Frustration among ten commuting Pauli strings on five qubits

Each site has a spin ½ with Pauli matrices X, Y, Z, and a string is a product of these. Using the relations among its commuting terms, find the lowest eigenvalue E₀ of
  (a) H = Z₁X₃ − Z₂X₄ − Z₁Z₂X₅ − Y₁Z₃Y₅ − Z₁X₄X₅ − Z₂X₃X₅ − X₂Y₄Y₅ + X₁X₂Y₃Y₄ − Y₁Y₂Z₃Z₄ − X₂X₃Z₄Z₅
  (b) H = 3Z₁X₃ − 3X₂Z₄ + 2Z₁X₂Z₅ + 2X₁Y₃Y₅ + 2Y₁Z₃Y₅ + 3Y₂X₄Y₅ − X₃Z₄Z₅ − 2Y₁Z₂Z₃Y₄ − Z₁Z₂X₄X₅ − X₁Z₃Z₄X₅
  (c) H = X₁Z₃ − 3Z₂Z₄ + Z₁Y₃Y₅ + X₁Z₄Z₅ − 2Z₂Z₃Z₅ − X₂Y₄Y₅ + 3Z₃Z₄Z₅ − 2Y₁Y₂X₃X₄ − 2Z₁Z₂X₃X₅ − 3X₂Z₃X₄X₅
  (d) H = −4Y₁X₃ + 2X₂X₄ − 4Y₁X₂Z₅ − 4Z₁Y₃Y₅ − 3X₁Z₃Y₅ − 4Z₂Y₄Y₅ + 3X₃X₄Z₅ − 5X₁Y₂Z₃Z₄ + 5Y₁Y₂Y₄X₅ − 5Z₂X₃Z₄X₅

(a) Give each string the sign that H favours: g₁ = −Z₁X₃, g₂ = Z₂X₄, g₃ = Z₁Z₂X₅, g₄ = Y₁Z₃Y₅, g₅ = Z₁X₄X₅, g₆ = Z₂X₃X₅, g₇ = X₂Y₄Y₅, g₈ = −X₁X₂Y₃Y₄, g₉ = Y₁Y₂Z₃Z₄, g₁₀ = X₂X₃Z₄Z₅. With the projectors uₖ = (1 − gₖ)/2,
  H = −10 + 2u₁ + 2u₂ + 2u₃ + 2u₄ + 2u₅ + 2u₆ + 2u₇ + 2u₈ + 2u₉ + 2u₁₀.

Where a product is −1, at least one factor is −1. Among the frustrated products are
  g₁g₃g₆ = (−Z₂X₃X₅)(Z₂X₃X₅) = −1, so u₁ + u₃ + u₆ ≥ 1
  g₄g₅g₈g₁₀ = (X₁Z₃X₄Z₅)(−X₁X₂Y₃Y₄)(X₂X₃Z₄Z₅) = (−X₂X₃Z₄Z₅)(X₂X₃Z₄Z₅) = −1, so u₄ + u₅ + u₈ + u₁₀ ≥ 1
With weights 2 and 2 they add up to 2u₁ + 2u₃ + 2u₄ + 2u₅ + 2u₆ + 2u₈ + 2u₁₀ ≥ 4. No coefficient exceeds H's, so E₀ ≥ −10 + 4 = −6.

The strings g₁, g₂, g₃, g₄ and g₇ are independent, so some state has g₁ = g₂ = g₃ = g₇ = 1, g₄ = −1. In it
  g₅ = g₂g₃ = 1
  g₆ = −g₁g₃ = −1
  g₈ = −g₁g₄g₇ = 1
  g₉ = −g₂g₄g₇ = 1
  g₁₀ = g₁g₂g₃g₇ = 1
It pays for g₄ and g₆, and has energy −10 + 2 + 2 = −6. The bounds meet, so E₀ = −6.

(b) Let g₁ = −Z₁X₃, g₂ = X₂Z₄, g₃ = −Z₁X₂Z₅, g₄ = −X₁Y₃Y₅, g₅ = −Y₁Z₃Y₅, g₆ = −Y₂X₄Y₅, g₇ = X₃Z₄Z₅, g₈ = Y₁Z₂Z₃Y₄, g₉ = Z₁Z₂X₄X₅, g₁₀ = X₁Z₃Z₄X₅. Then
  H = −20 + 6u₁ + 6u₂ + 4u₃ + 4u₄ + 4u₅ + 6u₆ + 2u₇ + 4u₈ + 2u₉ + 2u₁₀.

Among the frustrated products are
  g₄g₇g₁₀ = (−X₁Z₃Z₄X₅)(X₁Z₃Z₄X₅) = −1, so u₄ + u₇ + u₁₀ ≥ 1
  g₂g₅g₆g₈ = (−Y₁X₂Z₃Z₄Y₅)(−Y₂X₄Y₅)(Y₁Z₂Z₃Y₄) = (−Y₁Z₂Z₃Y₄)(Y₁Z₂Z₃Y₄) = −1, so u₂ + u₅ + u₆ + u₈ ≥ 1
With weights 2 and 4 they add up to 4u₂ + 2u₄ + 4u₅ + 4u₆ + 2u₇ + 4u₈ + 2u₁₀ ≥ 6, so E₀ ≥ −20 + 6 = −14.

The strings g₁, g₂, g₃, g₄ and g₆ are independent, so some state has g₁ = g₂ = g₃ = g₄ = g₆ = 1. In it
  g₅ = g₁g₄ = 1
  g₇ = g₁g₂g₃ = 1
  g₈ = −g₁g₂g₄g₆ = −1
  g₉ = g₃g₆ = 1
  g₁₀ = −g₁g₂g₃g₄ = −1
It pays for g₈ and g₁₀, and has energy −20 + 4 + 2 = −14. The bounds meet, so E₀ = −14.

(c) Let g₁ = −X₁Z₃, g₂ = Z₂Z₄, g₃ = −Z₁Y₃Y₅, g₄ = −X₁Z₄Z₅, g₅ = Z₂Z₃Z₅, g₆ = X₂Y₄Y₅, g₇ = −Z₃Z₄Z₅, g₈ = Y₁Y₂X₃X₄, g₉ = Z₁Z₂X₃X₅, g₁₀ = X₂Z₃X₄X₅. Then
  H = −19 + 2u₁ + 6u₂ + 2u₃ + 2u₄ + 4u₅ + 2u₆ + 6u₇ + 4u₈ + 4u₉ + 6u₁₀.

Among the frustrated products are
  g₂g₅g₇ = (Z₃Z₄Z₅)(−Z₃Z₄Z₅) = −1, so u₂ + u₅ + u₇ ≥ 1
  g₂g₃g₇g₉ = (−Z₁Z₂Y₃Z₄Y₅)(−Z₃Z₄Z₅)(Z₁Z₂X₃X₅) = (−Z₁Z₂X₃X₅)(Z₁Z₂X₃X₅) = −1, so u₂ + u₃ + u₇ + u₉ ≥ 1
  g₄g₆g₈g₉ = (X₁X₂X₄X₅)(Y₁Y₂X₃X₄)(Z₁Z₂X₃X₅) = (−Z₁Z₂X₃X₅)(Z₁Z₂X₃X₅) = −1, so u₄ + u₆ + u₈ + u₉ ≥ 1
With weights 4, 2 and 2 they add up to 6u₂ + 2u₃ + 2u₄ + 4u₅ + 2u₆ + 6u₇ + 2u₈ + 4u₉ ≥ 8, so E₀ ≥ −19 + 8 = −11.

The strings g₁, g₂, g₃, g₄ and g₆ are independent, so some state has g₁ = g₂ = g₃ = g₄ = 1, g₆ = −1. In it
  g₅ = g₁g₂g₄ = 1
  g₇ = −g₁g₄ = −1
  g₈ = −g₁g₂g₃g₆ = 1
  g₉ = g₁g₂g₃g₄ = 1
  g₁₀ = −g₁g₄g₆ = 1
It pays for g₆ and g₇, and has energy −19 + 2 + 6 = −11. The bounds meet, so E₀ = −11.

(d) Let g₁ = Y₁X₃, g₂ = −X₂X₄, g₃ = Y₁X₂Z₅, g₄ = Z₁Y₃Y₅, g₅ = X₁Z₃Y₅, g₆ = Z₂Y₄Y₅, g₇ = −X₃X₄Z₅, g₈ = X₁Y₂Z₃Z₄, g₉ = −Y₁Y₂Y₄X₅, g₁₀ = Z₂X₃Z₄X₅. Then
  H = −39 + 8u₁ + 4u₂ + 8u₃ + 8u₄ + 6u₅ + 8u₆ + 6u₇ + 10u₈ + 10u₉ + 10u₁₀.

Among the frustrated products are
  g₁g₄g₅ = (−X₁Z₃Y₅)(X₁Z₃Y₅) = −1, so u₁ + u₄ + u₅ ≥ 1
  g₆g₇g₁₀ = (−Z₂X₃Z₄X₅)(Z₂X₃Z₄X₅) = −1, so u₆ + u₇ + u₁₀ ≥ 1
  g₁g₂g₉g₁₀ = (−Y₁X₂X₃X₄)(−Y₁Y₂Y₄X₅)(Z₂X₃Z₄X₅) = (−Z₂X₃Z₄X₅)(Z₂X₃Z₄X₅) = −1, so u₁ + u₂ + u₉ + u₁₀ ≥ 1
  g₃g₄g₈g₁₀ = (X₁X₂Y₃X₅)(X₁Y₂Z₃Z₄)(Z₂X₃Z₄X₅) = (−Z₂X₃Z₄X₅)(Z₂X₃Z₄X₅) = −1, so u₃ + u₄ + u₈ + u₁₀ ≥ 1
With weights 6, 6, 2 and 2 they add up to 8u₁ + 2u₂ + 2u₃ + 8u₄ + 6u₅ + 6u₆ + 6u₇ + 2u₈ + 2u₉ + 10u₁₀ ≥ 16, so E₀ ≥ −39 + 16 = −23.

The strings g₁, g₂, g₃, g₄ and g₆ are independent, so some state has g₁ = g₂ = g₃ = g₄ = g₆ = 1. In it
  g₅ = −g₁g₄ = −1
  g₇ = g₁g₂g₃ = 1
  g₈ = g₁g₂g₄g₆ = 1
  g₉ = g₃g₆ = 1
  g₁₀ = −g₁g₂g₃g₆ = −1
It pays for g₅ and g₁₀, and has energy −39 + 6 + 10 = −23. The bounds meet, so E₀ = −23.